Order of two Bloch levels at k = (1/2, 1/2, 1/2) in a face-centred orthorhombic lattice with space group Fddd

A particle in the infinite continuum has H = −∇² + V, with

V = −2 C₁ + 2.5 C₂
C₁ = sin(x + y) sin z + cos(x − y) cos z
C₂ = sin 2x sin 2y

The coordinates are the phases bᵢ·r of the conventional cell's reciprocal basis, so ∇² = ∂x² + 1.5∂y² + 2∂z², with energies in units of ħ²b₁²/2m. Reciprocal vectors G = (h, j, l) have integer entries that are all even or all odd, and |G|² = h² + 1.5j² + 2l².

At Bloch vector k = (1/2, 1/2, 1/2), sector A is even under (x, y, z) → (−x, −y, −z). Sector B is odd under (−x, −y, −z). Bound their lowest levels, E_A and E_B, and Δ = E_B − E_A.

Bounds are rounded outwards (lower ones down, upper ones up), and each term in a sum's upper bound is rounded up. Percentages, and bounds on Δ for this V, come from the printed numbers.

Term by term V ≥ −(2×2 + 2.5×1) = −6.5, and subdividing the cell proves V ≥ v = −2.91.

Sector A has symmetrized waves of kinetic energy 1.125, 3.125, 4.125, …, of which eleven are needed.

function | kinetic energy t | mean square
f₁ = cos(x/2 + y/2 + z/2) | 1.125 | 1/2
f₂ = cos(3x/2 − y/2 − z/2) | 3.125 | 1/2
f₃ = cos(x/2 − 3y/2 + z/2) | 4.125 | 1/2
f₄ = cos(x/2 + y/2 − 3z/2) | 5.125 | 1/2
f₅ = cos(3x/2 + 3y/2 − z/2) | 6.125 | 1/2
f₆ = cos(3x/2 − y/2 + 3z/2) | 7.125 | 1/2
f₇ = cos(x/2 − 3y/2 − 3z/2) | 8.125 | 1/2
f₈ = cos(5x/2 − 3y/2 + z/2) | 10.125 | 1/2
f₉ = cos(3x/2 + 3y/2 + 3z/2) | 10.125 | 1/2
f₁₀ = cos(3x/2 − 5y/2 − z/2) | 12.125 | 1/2
f₁₁ = cos(5x/2 + 5y/2 + z/2) | 16.125 | 1/2

C₁f₁ = −(1/4) f₁ + (1/4) f₂ + (1/4) f₃ + (1/4) f₄ + (1/4) f₅ + (1/4) f₆ + (1/4) f₇ − (1/4) f₉
C₂f₁ = −(1/4) f₅ + (1/4) f₈ + (1/4) f₁₀ − (1/4) f₁₁
Vf₁ = 0.5 f₁ − 0.5 f₂ − 0.5 f₃ − 0.5 f₄ − 1.125 f₅ − 0.5 f₆ − 0.5 f₇ + 0.625 f₈ + 0.5 f₉ + 0.625 f₁₀ − 0.625 f₁₁

So f₁ has energy θ = 1.125 + 0.5 = 1.625, and squared couplings (after normalization) w₂ = 0.5² = 0.25, w₃ = 0.5² = 0.25, w₄ = 0.5² = 0.25, w₅ = 1.125² = 1.265625, w₆ = 0.5² = 0.25, w₇ = 0.5² = 0.25, w₈ = 0.625² = 0.390625, w₉ = 0.5² = 0.25, w₁₀ = 0.625² = 0.390625 and w₁₁ = 0.625² = 0.390625. W = V − v is nonnegative with mean 3.41 in f₁, so Cauchy–Schwarz gives W ≥ |Wf₁⟩⟨Wf₁|/⟨f₁, Wf₁⟩ (Aronszajn). This rank-one term lifts the lowest level of −∇² + v from −1.785 to at least E, for any E between that and the next level, 0.215, at which Σ w/(t + v − E) ≤ 3.41²/(E + 1.785) − 3.41. At E = 0.07 the left side is 0.25/0.145 + 0.25/1.145 + 0.25/2.145 + 1.265625/3.145 + 0.25/4.145 + 0.25/5.145 + 0.640625/7.145 + 0.390625/9.145 + 0.390625/13.145 ≤ 1.725 + 0.219 + 0.117 + 0.403 + 0.061 + 0.049 + 0.090 + 0.043 + 0.030 = 2.737 and the right is at least 2.858, so E_A ≥ 0.07. V averages 0 in f₅, so f₁ + u f₅ has energy (1.625 − 2.25 u + 6.125 u²)/(1 + u²), and u = 0.24 gives E_A ≤ 1.36.

Sector B starts at t = 1.125, 3.125, 4.125, …, of which eleven are needed.

function | t | mean square
g₁ = sin(x/2 + y/2 + z/2) | 1.125 | 1/2
g₂ = sin(3x/2 − y/2 − z/2) | 3.125 | 1/2
g₃ = sin(x/2 − 3y/2 + z/2) | 4.125 | 1/2
g₄ = sin(x/2 + y/2 − 3z/2) | 5.125 | 1/2
g₅ = sin(3x/2 + 3y/2 − z/2) | 6.125 | 1/2
g₆ = sin(3x/2 − y/2 + 3z/2) | 7.125 | 1/2
g₇ = sin(x/2 − 3y/2 − 3z/2) | 8.125 | 1/2
g₈ = sin(5x/2 − 3y/2 + z/2) | 10.125 | 1/2
g₉ = sin(3x/2 + 3y/2 + 3z/2) | 10.125 | 1/2
g₁₀ = sin(3x/2 − 5y/2 − z/2) | 12.125 | 1/2
g₁₁ = sin(5x/2 + 5y/2 + z/2) | 16.125 | 1/2

C₁g₁ = (1/4) g₁ + (1/4) g₂ − (1/4) g₃ − (1/4) g₄ + (1/4) g₅ + (1/4) g₆ − (1/4) g₇ − (1/4) g₉
C₂g₁ = (1/4) g₅ + (1/4) g₈ − (1/4) g₁₀ − (1/4) g₁₁
Vg₁ = −0.5 g₁ − 0.5 g₂ + 0.5 g₃ + 0.5 g₄ + 0.125 g₅ − 0.5 g₆ + 0.5 g₇ + 0.625 g₈ + 0.5 g₉ − 0.625 g₁₀ − 0.625 g₁₁

Here θ = 1.125 − 0.5 = 0.625, and w₂ = 0.5² = 0.25, w₃ = 0.5² = 0.25, w₄ = 0.5² = 0.25, w₅ = 0.125² = 0.015625, w₆ = 0.5² = 0.25, w₇ = 0.5² = 0.25, w₈ = 0.625² = 0.390625, w₉ = 0.5² = 0.25, w₁₀ = 0.625² = 0.390625 and w₁₁ = 0.625² = 0.390625. Now W has mean 2.41, and E = −0.18 lies between −1.785 and 0.215. The sum is 0.25/0.395 + 0.25/1.395 + 0.25/2.395 + 0.015625/3.395 + 0.25/4.395 + 0.25/5.395 + 0.640625/7.395 + 0.390625/9.395 + 0.390625/13.395 ≤ 0.633 + 0.180 + 0.105 + 0.005 + 0.057 + 0.047 + 0.087 + 0.042 + 0.030 = 1.186, against 2.41²/1.605 − 2.41 ≥ 1.208, so E_B ≥ −0.18. V averages 0 in g₂, so g₁ + u g₂ has energy (0.625 − u + 3.125 u²)/(1 + u²), and u = 0.19 gives E_B ≤ 0.53.

So far −1.54 ≤ Δ ≤ 0.46, which leaves the order open. Now let P project on a sector's n functions of least kinetic energy, listed above or not. Ritz's upper bound ignores the rest. Schur's lower bound keeps the couplings to them, but lowers V to −2.91 among them. Aronszajn's lowers W = V + 2.91 ≥ 0 to WP(PWP)⁻¹PW, and also bounds the second level, which Temple's inequality needs.

sector | n | Ritz (upper) | Schur | Aronszajn | Temple | (upper − best lower)/splitting | time
A | 1 | 1.63 | −0.11 | 0.07 | no bound | 234% | 6 ms
A | 3 | 1.41 | 0.49 | 0.67 | −2.32 | 111% | 6 ms
A | 7 | 1.07 | 0.91 | 0.92 | 0.33 | 22% | 5 ms
A | 17 | 0.981 | 0.952 | 0.953 | 0.761 | 4.2% | 8 ms
A | 41 | 0.9578 | 0.9565 | 0.9566 | 0.9407 | 0.18% | 12 ms
A | 93 | 0.956711 | 0.956696 | 0.956696 | 0.956358 | 0.0022% | 27 ms
B | 1 | 0.63 | −0.35 | −0.18 | no bound | 121% | 5 ms
B | 3 | 0.51 | 0.14 | 0.19 | −0.85 | 48% | 5 ms
B | 7 | 0.43 | 0.23 | 0.25 | −0.44 | 27% | 6 ms
B | 17 | 0.318 | 0.284 | 0.285 | 0.086 | 4.9% | 7 ms
B | 41 | 0.29048 | 0.28981 | 0.28983 | 0.28119 | 0.097% | 12 ms
B | 93 | 0.289896 | 0.289880 | 0.289881 | 0.289532 | 0.0022% | 29 ms
B | 206 | 0.28988165 | 0.28988162 | 0.28988162 | 0.28988073 | 4.5×10⁻⁶% | 0.1 s

Hence −0.66682938 ≤ Δ ≤ −0.66681435, and B is lower. Among all the levels at this k (uncertified), E_A is band 2 and E_B is band 1.

First-order perturbation theory gives Δ = −1. Second order gives 1.625 − 0.25/2 − 0.25/3 − 0.25/4 − 1.265625/5 − 0.25/6 − 0.25/7 − 0.640625/9 − 0.390625/11 − 0.390625/15 ≈ 0.891 for A, which is provably too low, by about 9.9% of |Δ|. For B it gives 0.625 − 0.25/2 − 0.25/3 − 0.25/4 − 0.015625/5 − 0.25/6 − 0.25/7 − 0.640625/9 − 0.390625/11 − 0.390625/15 ≈ 0.141, which is provably too low, by about 22% of |Δ|.

By Hellmann–Feynman, ⟨C⟩ is a level's slope in that term's amplitude. The means in the converged states are uncertified, and the last column is proved.

term | mean in f₁ | in state A | in g₁ | in state B | Δ without the term
C₁ | −1/4 | 0.19 | 1/4 | 0.45 | [−0.000001, 0.000001]
C₂ | 0 | −0.14 | 0 | −0.07 | [−0.801, −0.800]